Raising a lower bound with T1 and T2 operators, a few at a time: 4 electrons in 4 orbitals of 1,4-cyclohexadiene with its C6–H13 and C6–H14 bonds stretched to 2.25 Å

1,4-cyclohexadiene (C₆H₈, SMILES C1=CCC=CC1, with its heavy atoms numbered from the left), with its C6–H13 and C6–H14 bonds stretched from 1.10 to 2.25 Å. We keep 4 electrons in 4 delocalized RHF/6-31G orbitals, named by their main parts, and freeze the other 40. Filled in the mean field: 1 = σ(C6–H13) + σ(C6–H14), 2 = σ(C6–H13) − σ(C6–H14). Empty: 3 = σ*(H13–C6–H14), 4 = σ*(C6–H14).

Let a_p and b_p remove an up and a down electron from orbital p, and E_pq = a_p†a_q + b_p†b_q. Then H = Σ h_pq E_pq + ½ Σ (pq|rs) (E_pq E_rs − δ_qr E_ps) is defined by these rounded integrals, with h_pq = h_qp and (pq|rs) = (qp|rs) = (rs|pq). Any others are set to zero. That can drop small repulsion integrals, apart from their mean field, which we add to h. With that and the rounding, this H is only a model of the active space. Energies are in millihartree.
h11 = −1360, h22 = −1187, h33 = −1156, h44 = −1081, h13 = 151, h14 = −10, h23 = 5, h24 = 96, h34 = −5
(11|11) = 399, (11|22) = 323, (11|33) = 386, (11|44) = 374, (22|22) = 319, (22|33) = 335, (22|44) = 321, (33|33) = 402, (33|44) = 369, (44|44) = 450
(12|12) = 87, (13|13) = 128, (14|14) = 36, (23|23) = 93, (24|24) = 85, (34|34) = 65
(11|13) = −85, (11|14) = 5, (11|23) = −2, (11|24) = −41, (22|13) = 4, (22|24) = 4, (33|12) = 10, (33|13) = −49, (33|14) = 6, (33|23) = 9, (33|24) = −13, (33|34) = 7, (44|12) = −7, (44|13) = −93, (44|14) = 4, (44|23) = −11, (44|24) = −89, (44|34) = −3
(12|13) = 2, (12|14) = 17, (12|23) = 73, (12|24) = −4, (12|34) = 71, (13|14) = −5, (13|23) = 9, (13|24) = 87, (14|23) = 45, (14|24) = −7, (14|34) = 12, (23|34) = 60, (24|34) = −7

E₀ is the lowest energy of this finite-basis H for N↑ = 2 up and N↓ = 2 down electrons. Write u_p = a_p†a_p and d_p = b_p†b_p for the occupations. ⟨H⟩ is linear in the moments, the expectation values of normal-ordered products, which make up the reduced density matrices (RDMs). As H is real, we can take the state to be real, so that a product and its adjoint have the same moment. We also average every state over exchanging up and down, so that ⟨d1⟩ = ⟨u1⟩ and so on. Minimizing ⟨H⟩ over all values of the moments that meet a chosen set of necessary conditions is a semidefinite program, and gives a lower bound (the variational 2-RDM method, or bootstrap).

The N-representability conditions that we impose are:
- Sum rules: ⟨(N↑ − 2)X⟩ = ⟨(N↓ − 2)X⟩ = 0, where X is 1, a_p†a_q or b_p†b_q.
- The square O†O has ⟨O†O⟩ ≥ 0 for every real combination O of the operators in a chosen basis, so that their moment matrix ⟨A†B⟩ is positive semidefinite. It has a block for each way of changing N↑ and N↓, up to exchanging them: a†a (with b†b and 1), a†b, aa, ba, a†a†, a†b†, a and a†. Complete blocks give the P (pair), Q (hole pair) and G (particle–hole) conditions.

For a cubic operator O, the three-body terms cancel in the anticommutator {O†, O} = O†O + OO†, which we take as its square. So ⟨{O†, O}⟩ ≥ 0 is one more condition on the same moments (Erdahl). Cubic operators in the basis get blocks of their own, with entries ⟨{A†, B}⟩. The blocks are a†aa (with b†ba) and b†aa, which if complete give the T2 condition, and aaa and baa, which give T1.

This H is small enough to diagonalize, so we do that first. To make a trial state, we take the main kets of the exact lowest state, and optimize and round their amplitudes. This trial state, which we don't normalize, gives an upper bound. In its kets, pq creates the singlet pair a_p†b_q† + a_q†b_p†, and pp creates a_p†b_p†.
ψ = 500|11 22⟩ − 114|22 33⟩ − 108|11 33⟩ + 72|12 34⟩ − 71|11 44⟩ + 43|33 44⟩ − 33|11 24⟩ − 31|22 44⟩ + 16|24 33⟩ − 15|13 44⟩ + 13|12 33⟩ + 10|13 22⟩ − 10|13 24⟩ − 6|12 44⟩
Its energy is U ≈ −3365.607, and its correlation energy, counted from its first ket, is 108. The orbitals hold 1.81, 1.79, 0.26 and 0.14 electrons. By the gap we mean U minus the lower bound, and by a gain or loss a rise or fall of the lower bound. We also use E₀ to judge our progress and decide when to stop.

We start with every linear and quadratic operator in the basis. The bound is then −3368.77.

At each step we look for single operators or small groups that would rule out the current minimizer, and shortlist them, mainly by cheap estimates that use ψ. We try each candidate by solving again, and keep the one that raises the bound most per operator. Those that we show or work through are picked afterwards: the winner, and a sample that favours large gains and violations. Choices are made before rounding, and ties or very near ties are broken arbitrarily. Gains, losses and computed bounds follow from the rounded gaps, so a very small gain or loss shows as zero. Moments, matrix entries, weights and other diagnostics are each rounded from unrounded values, so they can disagree in the last digits, or show as zero when small. Numbers are computed in floating point unless they are called proved. Proved bounds are rounded outwards, and the windows between them come from the printed numbers, as do percentages. By the minimizer we mean the optimal moments, taken near their analytic centre if they aren't unique.

The dual solution is a certificate: it writes ⟨H⟩ as the bound plus nonnegative terms, such as weighted squares. A term's slack is its value in ψ, so the slacks add up to the gap and show where the bound, or ψ, falls short. In a tight certificate, an operator's square can therefore have a large weight only if the operator nearly annihilates ψ. A certificate's split into squares isn't unique, so squares that we quote in different places can come from different splits.

Step 1. The gap is 3.16. We try 22 candidates, and show 6.
Slack in each block or other part of the certificate, leaving out any that rounds to zero: a†a 2.13, a†b 0.56, ba 0.11, a†a† 0.01, a†b† 0.35.
Terms with most slack, taking at most one from each block: the square of a1†a3 + b1†b3 + 0.81 a2†a4 − 0.97 + … with weight 113 has 1.5.
Gains from some candidates: b1†a2a1, b2†a3a1 and b3†a2a1 → 0.18; b1†a2a1, b2†a4a2, b3†a4a1, b3†a3a2 and b3†a4a3 → 0.56; b3a2a1, b2a3a1, b3a4a1, b3a3a2 and b1a4a3 → 0.56; b2a3a1, b3a3a2 and b1a4a3 → 0.28; b2a3a1 and b1a4a3 → 0.16; b1a4a3 → 0.04.
A larger group can help where its members can't. So when progress is slow, we may also add many of a block's operators at once, and repeatedly drop those that the certificate needs least. Of the groups along the way that are small enough for one step (never over 14) and keep over 15% of the gain that the pruning starts with, we take the one that gains most per operator. Blocks that are hardly violated or lack fewer than four operators are left out. A dash means that the operators added gain too little to be worth pruning, or that pruning left no such group. In block a†aa the pruning starts from only 64 of the missing operators.
block | lowest eigenvalue if complete | missing operators | gain from all | group left by pruning | its gain | per operator
a†aa | −0.018 | 88 | 3.08 | – | – | –
b†aa | −0.011 | 24 | 2.76 | b1†a2a1, b1†a3a2, b1†a4a3, b2†a3a1, b3†a2a1, b3†a4a1, b3†a3a2, b4†a3a1, b4†a4a2 | 1.51 | 0.17
baa | −0.011 | 24 | 2.76 | b1a2a1, b4a3a1, b1a4a1, b3a4a1, b3a3a2, b2a4a2, b4a4a2, b1a4a3, b3a4a3 | 1.51 | 0.17
We keep b1a2a1, b4a3a1, b1a4a1, b3a4a1, b3a3a2, b2a4a2, b4a4a2, b1a4a3 and b3a4a3.

If a square averages to −v at the minimizer, forcing it up to zero should raise the bound by about kv²/2, where k is its stiffness. A new operator often gains more than that, since it allows other squares too. One extra solve gives the stiffness of every square: 1/k = gᵀ(∇²Φ)⁻¹g, where g is the gradient of that average with respect to the independent moments, and Φ = −μ Σ log det is the interior-point solver's barrier, summed over the blocks and scalar inequalities, at the central path's point with μ = gap/200.

Step 2. The gap is 1.651. We try 23 candidates, and show 10.
Slack by part: a†a 0.95, a†b 0.10, aa 0.02, ba 0.11, a†a† 0.02, a†b† 0.19, baa 0.26.
(a) The minimizer has ⟨u1u2⟩ = 0.8065 (0.8099 in ψ) and ⟨u1d3⟩ = 0.0585 (0.0612 in ψ). For A = b3a2a1, B = b4a3a1 and C = b1a4a1,
⟨{A†, A}⟩ = 1 − ⟨u1⟩ − ⟨u2⟩ − ⟨u3⟩ + ⟨u1u2⟩ + ⟨u1d3⟩ + ⟨u2d3⟩ = −0.0002
⟨{A†, B}⟩ = ⟨a2†b3†b4a3⟩ = −0.0082, ⟨{B†, B}⟩ = 1 − ⟨u1⟩ − ⟨u3⟩ − ⟨u4⟩ + ⟨u1u3⟩ + ⟨u1d4⟩ + ⟨u3d4⟩ = 0.031
⟨{A†, C}⟩ = ⟨a1†b4†b2a3⟩ = 0.006, ⟨{B†, C}⟩ = ⟨a1†b4†b3a4⟩ = 0.009, ⟨{C†, C}⟩ = 1 − 2⟨u1⟩ − ⟨u4⟩ + ⟨u1u4⟩ + ⟨u1d1⟩ + ⟨u1d4⟩ = 0.07
So O = A + 0.3B − 0.1C has ⟨{O†, O}⟩ = −0.0034, against 0.00034 in ψ.
Adding b3a2a1 would give the enlarged matrix the lowest eigenvalue −0.0052, whose eigenvector's square has stiffness 17000, which suggests a gain of 0.23. It gains 0.223.
(b) The minimizer has ⟨a1†b2†b1a4⟩ = 0.0083 (0.0058 in ψ; coefficient 68 in ⟨H⟩) and ⟨u4⟩ = 0.0735 (0.0700 in ψ). For A = b1a4a3, B = b2a3a1, C = b1a4a1 and D = b4a3a1,
⟨{A†, A}⟩ = 1 − ⟨u1⟩ − ⟨u3⟩ − ⟨u4⟩ + ⟨u1d3⟩ + ⟨u1d4⟩ + ⟨u3u4⟩ = 0.0024
⟨{A†, B}⟩ = −⟨a1†b2†b1a4⟩ = −0.0083, ⟨{B†, B}⟩ = 1 − ⟨u1⟩ − ⟨u2⟩ − ⟨u3⟩ + ⟨u1u3⟩ + ⟨u1d2⟩ + ⟨u2d3⟩ = 0.0298
⟨{A†, C}⟩ = −⟨a1†a3⟩ + ⟨d1a1†a3⟩ + ⟨u4a1†a3⟩ = 0.0097, ⟨{B†, C}⟩ = ⟨a1†b4†b3a2⟩ = −0.0442, ⟨{C†, C}⟩ = 1 − 2⟨u1⟩ − ⟨u4⟩ + ⟨u1u4⟩ + ⟨u1d1⟩ + ⟨u1d4⟩ = 0.070
⟨{A†, D}⟩ = −⟨a1†b4†b1a4⟩ = 0.0051, ⟨{B†, D}⟩ = −⟨a2†a4⟩ + ⟨d1a2†a4⟩ + ⟨d3a2†a4⟩ = 0.0005, ⟨{C†, D}⟩ = ⟨a1†b4†b3a4⟩ = 0.009, ⟨{D†, D}⟩ = 1 − ⟨u1⟩ − ⟨u3⟩ − ⟨u4⟩ + ⟨u1u3⟩ + ⟨u1d4⟩ + ⟨u3d4⟩ = 0.031
So O = A + 0.9B + 0.4C − 0.3D has ⟨{O†, O}⟩ = −0.0040, against 0.0024 in ψ.
Adding b2a3a1 would give eigenvalue −0.0033 and stiffness 27000, so we expect 0.15. It gains 0.200.
Gains from other candidates: b1†a2a1, b2†a4a2 and b3†a4a3 → 0.151; b2†a4a2, b3†a3a2 and b3†a4a3 → 0.132; b2†a4a2, b3†a4a3 and b4†a4a2 → 0.127; b2a2a1 → 0.138; b4a2a1 → 0.027; b1a3a2 → 0.216; b4a3a2 → 0.129; b3a4a2 → 0.186.
We keep b3a2a1.

Step 3. The gap is 1.428. We try 23 candidates.
As a check, we then solve for each operator not yet in block baa, with these gains: b2a2a1 → 0.112; b4a2a1 → 0.038; b1a3a1 → 0.006; b2a3a1 → 0.265; b3a3a1 → 0.112; b2a4a1 → 0.026; b4a4a1 → 0.131; b1a3a2 → 0.090; b2a3a2 → 0.004; b4a3a2 → 0.105; b1a4a2 → 0.007; b3a4a2 → 0.144; b2a4a3 → 0.018; b4a4a3 → 0.018.
The best of these is also the best of our candidates. We keep b2a3a1.

Step 4. The gap is 1.163. We try 20 candidates, and show 8.
Terms with most slack: the square of a2†a4 + b2†b4 + 0.61 a1†a3 − 0.89 + … with weight 92 has 0.50; the square of b1a4a3 − 0.61 b3a3a2 − 0.51 b1a4a1 + 0.5 b4a4a2 + … with weight 109 has 0.15.
The minimizer has ⟨u1d3⟩ = 0.0636 (0.0612 in ψ) and ⟨a1†b2†b1a2⟩ = 0.0402 (0.0387 in ψ; coefficient 174 in ⟨H⟩). For A = b1†a3a1, B = b2†a3a2 and C = b2†a4a3,
⟨{A†, A}⟩ = ⟨u1⟩ + ⟨u1u3⟩ − ⟨u1d1⟩ − ⟨u1d3⟩ = 0.0313
⟨{A†, B}⟩ = −⟨a1†b2†b1a2⟩ = −0.0402, ⟨{B†, B}⟩ = ⟨u2⟩ + ⟨u2u3⟩ − ⟨u2d2⟩ − ⟨u2d3⟩ = 0.0523
⟨{A†, C}⟩ = ⟨a1†b2†b1a4⟩ = 0.007, ⟨{B†, C}⟩ = ⟨d2a2†a4⟩ − ⟨u3a2†a4⟩ = −0.065, ⟨{C†, C}⟩ = ⟨u2⟩ − ⟨u2d3⟩ − ⟨u2d4⟩ + ⟨u3u4⟩ = 0.80
So O = A + 0.8B + 0.06C has ⟨{O†, O}⟩ = −0.0021, against 0.00073 in ψ.
Adding b1†a3a1, b2†a3a2 and b2†a4a3 would give eigenvalue −0.0013 and stiffness 50000, so we expect 0.042. They gain 0.065, though none of them helps alone.
Other candidates:
add | lowest eigenvector of the enlarged matrix | eigenvalue −v | eigenvector's square in ψ | k | kv²/2 | gain
b2a2a1, b3a3a1 | 0.6 b3a3a2 + 0.6 b3a3a1 − 0.4 b4a4a2 + 0.2 b3a2a1 + … | −0.0025 | 0.00012 | 29000 | 0.091 | 0.139
b4a2a1 | 0.5 b3a3a2 + 0.5 b4a2a1 − 0.4 b4a4a2 − 0.4 b2a3a1 + … | −0.0012 | 0.00042 | 17000 | 0.012 | 0.030
b1a3a1 | 0.6 b2a3a1 + 0.5 b3a2a1 + 0.4 b2a4a2 + 0.1 b1a3a1 + … | −0.00073 | 0.00040 | 250000 | 0.067 | 0.082
b4a4a1 | 0.6 b4a4a2 − 0.6 b3a3a2 + 0.3 b3a4a1 − 0.2 b4a4a1 + … | −0.0017 | 0.00044 | 59000 | 0.085 | 0.153
b2a3a2 | 0.6 b2a3a1 + 0.5 b2a4a2 + 0.4 b3a3a2 + 0.1 b2a3a2 + … | −0.00055 | 0.00046 | 350000 | 0.053 | 0.069
b3a4a2 | 0.6 b3a3a2 − 0.6 b4a4a2 − 0.3 b1a4a3 − 0.2 b3a4a2 + … | −0.0017 | 0.00039 | 32000 | 0.046 | 0.111
b2a4a3 | 0.6 b3a3a2 + 0.4 b2a4a3 + 0.4 b3a4a1 + 0.3 b2a3a1 + … | −0.00062 | 0.00054 | 33000 | 0.006 | 0.013
We keep b4a4a1.

Step 5. The gap is 1.010. We try 23 candidates, and show 8.
The minimizer has ⟨a1†b2†b1a2⟩ = 0.0399 (0.0387 in ψ; coefficient 174 in ⟨H⟩) and ⟨u1d3⟩ = 0.0631 (0.0612 in ψ). For A = b1†a3a1, B = b2†a3a2 and C = b2†a4a3,
⟨{A†, A}⟩ = ⟨u1⟩ + ⟨u1u3⟩ − ⟨u1d1⟩ − ⟨u1d3⟩ = 0.0322
⟨{A†, B}⟩ = −⟨a1†b2†b1a2⟩ = −0.0399, ⟨{B†, B}⟩ = ⟨u2⟩ + ⟨u2u3⟩ − ⟨u2d2⟩ − ⟨u2d3⟩ = 0.0511
⟨{A†, C}⟩ = ⟨a1†b2†b1a4⟩ = 0.007, ⟨{B†, C}⟩ = ⟨d2a2†a4⟩ − ⟨u3a2†a4⟩ = −0.066, ⟨{C†, C}⟩ = ⟨u2⟩ − ⟨u2d3⟩ − ⟨u2d4⟩ + ⟨u3u4⟩ = 0.81
So O = A + 0.8B + 0.06C has ⟨{O†, O}⟩ = −0.0015, against 0.00073 in ψ.
Adding b1†a3a1, b2†a3a2 and b2†a4a3 would give eigenvalue −0.0010 and stiffness 69000, so we expect 0.035. They gain 0.058, though none of them helps alone.
Other candidates:
add | eigenvector | −v | in ψ | k | kv²/2 | gain
b2a2a1 | 0.8 b3a3a2 − 0.4 b2a4a2 + 0.3 b4a3a1 − 0.025 b2a2a1 + … | −0.00030 | 0.00024 | 210000 | 0.009 | 0.037
b2a2a1, b3a3a1 | 0.7 b3a3a1 + 0.6 b3a2a1 + 0.2 b2a4a2 − 0.2 b1a4a3 + … | −0.0031 | 0.00018 | 12000 | 0.058 | 0.094
b4a2a1 | 0.7 b4a2a1 + 0.5 b3a3a2 + 0.3 b4a3a1 − 0.2 b1a4a1 + … | −0.0028 | 0.00054 | 7500 | 0.029 | 0.041
b1a3a1 | 0.6 b2a3a1 + 0.5 b3a2a1 + 0.4 b2a4a2 + 0.1 b1a3a1 + … | −0.00076 | 0.00032 | 250000 | 0.072 | 0.087
b3a3a1 | 0.6 b3a3a2 + 0.5 b3a2a1 − 0.4 b1a4a3 + 0.2 b3a3a1 + … | −0.00071 | 0.00051 | 77000 | 0.019 | 0.050
b1a4a2 | 0.5 b1a4a3 + 0.4 b2a3a1 + 0.4 b3a3a2 − 0.2 b1a4a2 + … | −0.0010 | 0.00054 | 58000 | 0.029 | 0.073
b3a4a2 | 0.5 b1a4a3 + 0.5 b3a4a2 − 0.4 b2a4a2 − 0.3 b3a3a2 + … | −0.0018 | 0.00048 | 25000 | 0.041 | 0.075
We keep b1a3a1.

Step 6. The gap is 0.923. We try 22 candidates, and show 7.
The minimizer has ⟨u1d2⟩ = 0.845 (0.849 in ψ). For A = b2a3a1, B = b1a3a2, C = b3a2a1 and D = b4a4a2,
⟨{A†, A}⟩ = 1 − ⟨u1⟩ − ⟨u2⟩ − ⟨u3⟩ + ⟨u1u3⟩ + ⟨u1d2⟩ + ⟨u2d3⟩ = 0.03244
⟨{A†, B}⟩ = ⟨a1†b2†b1a2⟩ = 0.03971, ⟨{B†, B}⟩ = 1 − ⟨u1⟩ − ⟨u2⟩ − ⟨u3⟩ + ⟨u1d2⟩ + ⟨u1d3⟩ + ⟨u2u3⟩ = 0.05027
⟨{A†, C}⟩ = ⟨a2†b3†b2a3⟩ = −0.00494, ⟨{B†, C}⟩ = −⟨a1†b3†b1a3⟩ = −0.00699, ⟨{C†, C}⟩ = 1 − ⟨u1⟩ − ⟨u2⟩ − ⟨u3⟩ + ⟨u1u2⟩ + ⟨u1d3⟩ + ⟨u2d3⟩ = 0.0034
⟨{A†, D}⟩ = 0, ⟨{B†, D}⟩ = ⟨a1†b3†b4a4⟩ = −0.00830, ⟨{C†, D}⟩ = −⟨a1†b3†b4a4⟩ = 0.00830, ⟨{D†, D}⟩ = 1 − ⟨u2⟩ − 2⟨u4⟩ + ⟨u2u4⟩ + ⟨u2d4⟩ + ⟨u4d4⟩ = 0.0418
So O = A − 0.8B + 0.4C − 0.24D has ⟨{O†, O}⟩ = −0.00023, against 0.00037 in ψ.
Adding b1a3a2 would give eigenvalue −0.00066 and stiffness 120000, so we expect 0.026. It gains 0.035.
Other candidates:
add | eigenvector | −v | in ψ | k | kv²/2 | gain
b1†a3a1, b2†a3a2, b3†a4a2 | 0.8 b1†a3a1 + 0.6 b2†a3a2 + 0.2 b3†a4a2 | −0.0010 | 0.00019 | 64000 | 0.032 | 0.043
b2a2a1, b3a3a1 | 0.7 b3a3a1 + 0.6 b3a2a1 + 0.3 b2a3a1 − 0.1 b4a4a1 + … | −0.0039 | 0.00012 | 9900 | 0.075 | 0.098
b3a3a1 | 0.7 b3a2a1 + 0.4 b2a3a1 + 0.4 b3a3a2 + 0.3 b3a3a1 + … | −0.0012 | 0.0010 | 30000 | 0.022 | 0.059
b4a3a2 | 0.6 b1a4a3 − 0.6 b3a3a2 + 0.4 b4a4a2 + 0.3 b4a3a2 + … | −0.00049 | 0.00043 | 50000 | 0.006 | 0.019
b3a4a2 | 0.6 b2a4a2 − 0.5 b1a4a3 − 0.4 b3a4a2 + 0.3 b3a3a2 + … | −0.0012 | 0.00026 | 36000 | 0.026 | 0.054
b2a4a3 | 0.6 b2a4a2 − 0.5 b2a4a3 − 0.5 b3a3a2 + 0.2 b4a4a2 + … | −0.0016 | 0.00083 | 13000 | 0.017 | 0.019
We keep b3a3a1.

Step 7. The gap is 0.864. We try 22 candidates, and show 10.
Slack by part: a†a 0.51, a†b 0.04, ba 0.06, a†b† 0.11, baa 0.14.
Terms with most slack: the square of a2†a4 + b2†b4 + 0.52 a1†a3 − 0.79 + … with weight 87 has 0.43; the square of b1a4a3 + 0.64 b4a4a2 + 0.61 b3a4a1 − 0.55 b1a4a1 + … with weight 143 has 0.09.
(a) The minimizer has ⟨a1†b3†b4a2⟩ = −0.0391 (−0.0367 in ψ; coefficient 284 in ⟨H⟩) and ⟨u4⟩ = 0.0718 (0.0700 in ψ). For A = b2a4a1, B = b1a3a1, C = b3a3a1 and D = b4a4a3,
⟨{A†, A}⟩ = 1 − ⟨u1⟩ − ⟨u2⟩ − ⟨u4⟩ + ⟨u1u4⟩ + ⟨u1d2⟩ + ⟨u2d4⟩ = 0.05179
⟨{A†, B}⟩ = ⟨a1†b3†b4a2⟩ = −0.03911, ⟨{B†, B}⟩ = 1 − 2⟨u1⟩ − ⟨u3⟩ + ⟨u1u3⟩ + ⟨u1d1⟩ + ⟨u1d3⟩ = 0.0410
⟨{A†, C}⟩ = ⟨a2†b4†b3a3⟩ = 0.01262, ⟨{B†, C}⟩ = −⟨a1†a3⟩ + ⟨d1a1†a3⟩ + ⟨d3a1†a3⟩ = 0.0003, ⟨{C†, C}⟩ = 1 − ⟨u1⟩ − 2⟨u3⟩ + ⟨u1u3⟩ + ⟨u1d3⟩ + ⟨u3d3⟩ = 0.0405
⟨{A†, D}⟩ = ⟨a1†b2†b4a3⟩ = −0.1478, ⟨{B†, D}⟩ = −⟨a1†b1†b4a4⟩ = 0.0637, ⟨{C†, D}⟩ = −⟨a1†b3†b4a4⟩ = 0.0081, ⟨{D†, D}⟩ = 1 − ⟨u3⟩ − 2⟨u4⟩ + ⟨u3u4⟩ + ⟨u3d4⟩ + ⟨u4d4⟩ = 0.808
So O = A + 0.7B − 0.34C + 0.13D has ⟨{O†, O}⟩ = −0.00081, against 0.0010 in ψ.
Adding b2a4a1 and b4a4a3 would give eigenvalue −0.0026 and stiffness 23000, so we expect 0.078. They gain 0.154, and separately they gain 0.027 and 0.009.
(b) The minimizer has ⟨u1d3⟩ = 0.0641 (0.0612 in ψ) and ⟨u1u3⟩ = 0.0532 (0.0548 in ψ). For A = b1†a3a1, B = b2†a3a2 and C = b2†a4a3,
⟨{A†, A}⟩ = ⟨u1⟩ + ⟨u1u3⟩ − ⟨u1d1⟩ − ⟨u1d3⟩ = 0.0313
⟨{A†, B}⟩ = −⟨a1†b2†b1a2⟩ = −0.0397, ⟨{B†, B}⟩ = ⟨u2⟩ + ⟨u2u3⟩ − ⟨u2d2⟩ − ⟨u2d3⟩ = 0.0518
⟨{A†, C}⟩ = ⟨a1†b2†b1a4⟩ = 0.007, ⟨{B†, C}⟩ = ⟨d2a2†a4⟩ − ⟨u3a2†a4⟩ = −0.066, ⟨{C†, C}⟩ = ⟨u2⟩ − ⟨u2d3⟩ − ⟨u2d4⟩ + ⟨u3u4⟩ = 0.81
So O = A + 0.8B + 0.06C has ⟨{O†, O}⟩ = −0.0016, against 0.00073 in ψ.
Adding b1†a3a1, b2†a3a2 and b2†a4a3 would give eigenvalue −0.0011 and stiffness 64000, so we expect 0.039. They gain 0.064, though none of them helps alone.
Gains from other candidates: b1†a3a1, b2†a3a2 and b3†a4a2 → 0.045; b2†a4a3 and b4†a4a3 → 0.019; b2a2a1 → 0.039; b4a2a1 → 0.070; b2a4a1 and b1a4a2 → 0.112; b2a3a2 → 0.021; b1a4a2 and b4a4a3 → 0.039; b2a4a3 → 0.017.
We keep b2a4a1 and b4a4a3. To see why b2a4a1 and b4a4a3 go together, note that (b2a4a1)†|12 34⟩ = −(b4a4a3)†|11 22⟩ and (b2a4a1)†|13 24⟩ = (b4a4a3)†|11 22⟩. In ψ, |12 34⟩, |13 24⟩ and |11 22⟩ have amplitudes 72, −10 and 500, so they cancel in the adjoint of b2a4a1 + 0.16 b4a4a3. Its square averages to 0.024 in ψ, against 0.048 for b2a4a1 alone. The new certificate has b4a4a3 in the square of b2a4a1 + 0.71 b1a3a1 − 0.27 b3a3a1 + 0.12 b4a4a3 + …, with weight 79.

Step 8. The gap is 0.710. We try 19 candidates, and show 10.
add | eigenvector | −v | in ψ | k | kv²/2 | gain
b1†a3a1, b2†a4a3, b4†a4a3 | b4†a4a3 + 0.1 b1†a3a1 + 0.07 b2†a4a3 | −0.00035 | 0.00057 | 73000 | 0.004 | 0.005
b1†a4a2, b2†a2a1, b2†a4a1 | 0.7 b2†a2a1 − 0.5 b2†a4a1 − 0.5 b1†a4a2 | −0.00071 | 0.00010 | 44000 | 0.011 | 0.011
b2†a3a2, b2†a4a3, b4†a4a3 | b4†a4a3 − 0.1 b2†a3a2 + 0.06 b2†a4a3 | −0.00033 | 0.00045 | 74000 | 0.004 | 0.005
b2a2a1 | 0.6 b2a4a1 + 0.5 b3a3a1 + 0.4 b1a3a1 + 0.1 b2a2a1 + … | −0.0014 | 0.00006 | 41000 | 0.040 | 0.145
b2a2a1, b4a2a1 | 0.6 b4a2a1 + 0.4 b3a3a1 + 0.4 b2a4a1 + 0.3 b1a3a1 + … | −0.0021 | 0.00010 | 35000 | 0.077 | 0.199
b4a2a1 | 0.7 b4a2a1 − 0.3 b1a4a1 + 0.3 b2a4a2 + 0.3 b3a3a2 + … | −0.00045 | 0.000082 | 21000 | 0.002 | 0.006
b1a3a2 | 0.7 b1a4a3 + 0.5 b1a3a2 + 0.3 b4a4a2 + 0.3 b4a3a1 + … | −0.00033 | 0.00010 | 100000 | 0.005 | 0.012
b2a3a2 | 0.6 b3a2a1 − 0.5 b2a3a2 + 0.4 b1a3a1 − 0.3 b3a3a2 + … | −0.0011 | 0.00010 | 14000 | 0.008 | 0.014
b4a3a2 | 0.6 b4a3a2 − 0.4 b3a3a2 − 0.4 b4a3a1 + 0.3 b4a4a1 + … | −0.00058 | 0.00017 | 53000 | 0.009 | 0.016
b3a4a2 | 0.6 b1a4a3 + 0.5 b3a4a2 − 0.3 b3a3a2 + 0.2 b4a4a1 + … | −0.00067 | 0.00013 | 38000 | 0.009 | 0.019
We keep b2a2a1. The new certificate has b2a2a1 in the square of b2a4a1 + 0.71 b1a3a1 + 0.25 b3a3a1 + 0.11 b2a2a1 + …, with weight 144.

Step 9. The gap is 0.565. We try 13 candidates, and show 7.
Terms with most slack: the square of a2†a4 + b2†b4 + 0.52 a1†a3 − 0.74 + … with weight 60 has 0.28; the square of b1a4a3 − 0.63 b1a4a1 + 0.36 b4a4a2 − 0.35 b3a2a1 + … with weight 218 has 0.08; the square of a1†b1† + 0.48 a2†b2† + 0.32 a3†b3† − 0.2 a1†b2† + … with weight 172 has 0.07.
add | eigenvector | −v | in ψ | k | kv²/2 | gain
b4a2a1 | 0.7 b4a2a1 + 0.4 b2a4a1 + 0.3 b1a3a1 − 0.3 b3a3a2 + … | −0.0012 | 0.00020 | 60000 | 0.043 | 0.054
b1a3a2 | 0.5 b1a3a2 + 0.4 b1a4a3 + 0.3 b4a3a1 + 0.3 b1a4a1 + … | −0.00046 | 0.000042 | 110000 | 0.012 | 0.016
b2a3a2 | 0.6 b1a3a1 − 0.6 b2a3a2 + 0.3 b3a2a1 + 0.3 b4a4a2 + … | −0.0010 | 0.00008 | 23000 | 0.012 | 0.027
b4a3a2 | 0.6 b3a2a1 − 0.6 b4a3a2 − 0.3 b4a4a1 + 0.3 b2a4a2 + … | −0.00061 | 0.000051 | 50000 | 0.009 | 0.013
b4a3a2, b2a4a3 | 0.6 b2a4a3 − 0.4 b4a3a2 + 0.4 b2a4a2 − 0.3 b4a4a1 + … | −0.0014 | 0.00009 | 38000 | 0.037 | 0.057
b1a4a2 | 0.6 b1a4a2 + 0.5 b3a3a2 − 0.4 b2a4a1 + 0.2 b3a2a1 + … | −0.00054 | 0.00010 | 35000 | 0.005 | 0.011
b3a4a2 | 0.6 b3a4a2 + 0.4 b3a4a1 + 0.4 b3a3a1 − 0.3 b3a2a1 + … | −0.00061 | 0.000070 | 46000 | 0.009 | 0.011
We keep b4a2a1. Note that b4a2a1|11 24⟩ = b2a2a1|11 22⟩. These kets have amplitudes −33 and 500 in ψ, so they cancel in b4a2a1 + 0.066 b2a2a1. Its square averages to 0.0011 in ψ, against 0.0050 for b4a2a1 alone. The new certificate has b4a2a1 in the square of b4a2a1 + 0.78 b2a4a1 + 0.56 b1a3a1 + 0.32 b1a4a3 + …, with weight 40.

Step 10. The gap is 0.511. We try 11 candidates, and show 7.
Slack by part: a†a 0.21, a†b 0.03, ba 0.06, a†b† 0.09, baa 0.12.
add | eigenvector | −v | in ψ | k | kv²/2 | gain
b1†a3a1, b2†a3a2, b4†a4a3 | 0.6 b4†a4a3 − 0.6 b2†a3a2 − 0.6 b1†a3a1 | −0.00032 | 0.000003 | 260000 | 0.013 | 0.018
b1a3a2 | 0.5 b1a3a2 + 0.4 b1a4a1 + 0.4 b4a4a2 + 0.4 b4a3a1 + … | −0.00048 | 0.000032 | 210000 | 0.024 | 0.034
b2a3a2 | 0.6 b1a3a1 − 0.6 b2a3a2 + 0.3 b3a4a1 + 0.2 b4a4a2 + … | −0.00055 | 0.00012 | 100000 | 0.015 | 0.029
b4a3a2 | 0.6 b4a3a2 − 0.4 b3a2a1 + 0.4 b4a4a1 + 0.3 b4a4a2 + … | −0.00047 | 0.000067 | 85000 | 0.009 | 0.025
b1a4a2 | 0.6 b1a4a2 − 0.5 b2a4a1 + 0.5 b4a2a1 − 0.2 b1a4a3 + … | −0.00036 | 0.000010 | 160000 | 0.010 | 0.021
b3a4a2 | 0.6 b4a2a1 − 0.5 b3a4a2 − 0.3 b4a4a1 + 0.3 b1a4a1 + … | −0.00034 | 0.000067 | 130000 | 0.008 | 0.023
b2a4a3 | 0.5 b2a4a3 − 0.5 b2a4a1 − 0.4 b1a3a1 + 0.2 b1a4a3 + … | −0.00026 | 0.000037 | 190000 | 0.006 | 0.015
We keep b1a3a2.

Step 11. The gap is 0.477. We try 7 candidates, and show 4.
add | eigenvector | −v | in ψ | k | kv²/2 | gain
b1†a3a1, b2†a3a2, b4†a4a3 | 0.6 b2†a3a2 + 0.6 b1†a3a1 − 0.6 b4†a4a3 | −0.00023 | <0.000001 | 270000 | 0.007 | 0.011
b2a3a2 | 0.7 b1a3a1 − 0.6 b2a3a2 + 0.3 b3a4a1 + 0.3 b4a4a2 + … | −0.00061 | 0.000092 | 120000 | 0.022 | 0.036
b4a3a2 | 0.6 b4a3a2 − 0.5 b3a2a1 + 0.3 b4a4a2 + 0.3 b4a4a1 + … | −0.00049 | 0.000049 | 77000 | 0.009 | 0.015
b3a4a2 | 0.6 b3a4a2 − 0.4 b2a3a1 + 0.4 b1a3a2 + 0.3 b3a3a1 + … | −0.00039 | 0.000065 | 130000 | 0.010 | 0.017
We keep b2a3a2.

Step 12. The gap is 0.441. We try 6 candidates, and show 4.
The minimizer has ⟨u3u4⟩ = 0.0048 (0.0078 in ψ) and ⟨a1†b2†b1a2⟩ = 0.0402 (0.0387 in ψ; coefficient 174 in ⟨H⟩). For A = b1†a3a1, B = b2†a3a2 and C = b4†a4a3,
⟨{A†, A}⟩ = ⟨u1⟩ + ⟨u1u3⟩ − ⟨u1d1⟩ − ⟨u1d3⟩ = 0.0352
⟨{A†, B}⟩ = −⟨a1†b2†b1a2⟩ = −0.04020, ⟨{B†, B}⟩ = ⟨u2⟩ + ⟨u2u3⟩ − ⟨u2d2⟩ − ⟨u2d3⟩ = 0.0500
⟨{A†, C}⟩ = ⟨a1†b4†b1a4⟩ = −0.00445, ⟨{B†, C}⟩ = ⟨a2†b4†b2a4⟩ = 0.01004, ⟨{C†, C}⟩ = ⟨u4⟩ + ⟨u3u4⟩ − ⟨u3d4⟩ − ⟨u4d4⟩ = 0.0052
So O = A + B − C has ⟨{O†, O}⟩ = −0.0012, against 0 in ψ.
Adding b1†a3a1, b2†a3a2 and b4†a4a3 would give eigenvalue −0.00038 and stiffness 440000, so we expect 0.032. They gain 0.025, though none of them helps alone.
Gains from other candidates: b4a3a2 → 0.020; b1a4a2 → 0.029; b3a4a2 → 0.006.
We keep b1a4a2.

Step 13. The gap is 0.412. We try 3 candidates.
add | eigenvector | −v | in ψ | k | kv²/2 | gain
b4a3a2 | 0.6 b4a3a2 + 0.4 b1a3a1 + 0.3 b4a4a1 + 0.3 b1a4a3 + … | −0.000086 | 0.00010 | 540000 | 0.002 | 0.006
b3a4a2 | 0.6 b3a4a2 + 0.4 b3a3a1 − 0.3 b1a4a1 + 0.3 b2a4a1 + … | −0.000085 | 0.000067 | 490000 | 0.002 | 0.005
b2a4a3 | 0.7 b2a4a3 − 0.3 b1a3a1 − 0.3 b1a4a1 + 0.3 b3a3a1 + … | −0.00011 | 0.000054 | 200000 | 0.001 | 0.005
We keep b4a3a2. The new certificate has b4a3a2 in the square of b4a3a2 + 0.66 b1a3a1 − 0.64 b1a4a1 + 0.62 b4a4a1 + …, with weight 49, and its cross terms with b4a3a2 supply 64 of the coefficient 68 of ⟨a1†b1†b4a2⟩ in ⟨H⟩.

At step 13 we also tried adding many operators at once and pruning them, but got no better small group. With 22 operators added, the bound is −3366.013 and the gap is 0.406. We stop here, after trying two more steps and undoing them, because they gain little per operator. The first one's best candidate, b3a4a2, would gain only 0.002. Adding many operators at once and pruning them gives no better small group.

To judge what completing one block would gain, we can add up kv²/2 over the negative eigenvectors that it would have at the last minimizer:
block | lowest eigenvalue | Σ kv²/2 | gain
a†aa | −0.0018 | 0.30 | 0.361
b†aa | −0.000061 | 0.001 | 0.003
aaa | 0 | 0 | 0.000
baa | −0.000061 | 0.001 | 0.003
Completing every cubic block would leave a gap of 0.044.

To see which of the first 12 choices still matter, we take each out of the final basis in turn:
operators | gain when added | loss if removed now
b1a2a1, b4a3a1, b1a4a1, b3a4a1, b3a3a2, b2a4a2, b4a4a2, b1a4a3, b3a4a3 | 1.51 | 1.724
b3a2a1 | 0.223 | 0.415
b2a3a1 | 0.265 | 0.428
b4a4a1 | 0.153 | 0.008
b1a3a1 | 0.087 | 0.103
b3a3a1 | 0.059 | 0.068
b2a4a1, b4a4a3 | 0.154 | 0.144
b2a2a1 | 0.145 | 0.152
b4a2a1 | 0.054 | 0.078
b1a3a2 | 0.034 | 0.001
b2a3a2 | 0.036 | 0.041
b1a4a2 | 0.029 | 0.015

The sum-of-squares certificate for the conditions that we chose, rounded to rational numbers and verified in exact arithmetic, proves E₀ ≥ −3366.014. These are some of its main squares:
weight | operator | slack
245 | b1a4a3 − 0.49 b1a4a1 + 0.44 b3a4a1 + 0.39 b4a4a2 + … | 0.043
128 | b1a3a1 + 0.54 b2a4a1 − 0.53 b2a3a2 + 0.36 b4a2a1 + … | 0.022
113 | b2a3a1 + 0.7 b3a2a1 + 0.67 b2a4a2 + 0.63 b3a3a2 + … | 0.015
82 | b4a2a1 + 0.38 b1a4a2 + 0.35 b2a3a2 − 0.29 b4a4a1 + … | 0.004
79 | b2a4a1 − 0.58 b1a4a2 − 0.29 b4a4a1 + 0.26 b2a3a2 + … | 0.004
34 | b4a3a2 + 0.56 b4a4a1 + 0.4 b2a3a2 + 0.39 b1a4a2 + … | 0.002

With the trial state, we have proved −3366.014 ≤ E₀ ≤ −3365.607, a window of 0.407, or 0.38% of ψ's correlation energy. Our earlier diagonalization gave E₀ ≈ −3365.651, so the lower bound is off by 0.363 and the upper by 0.044.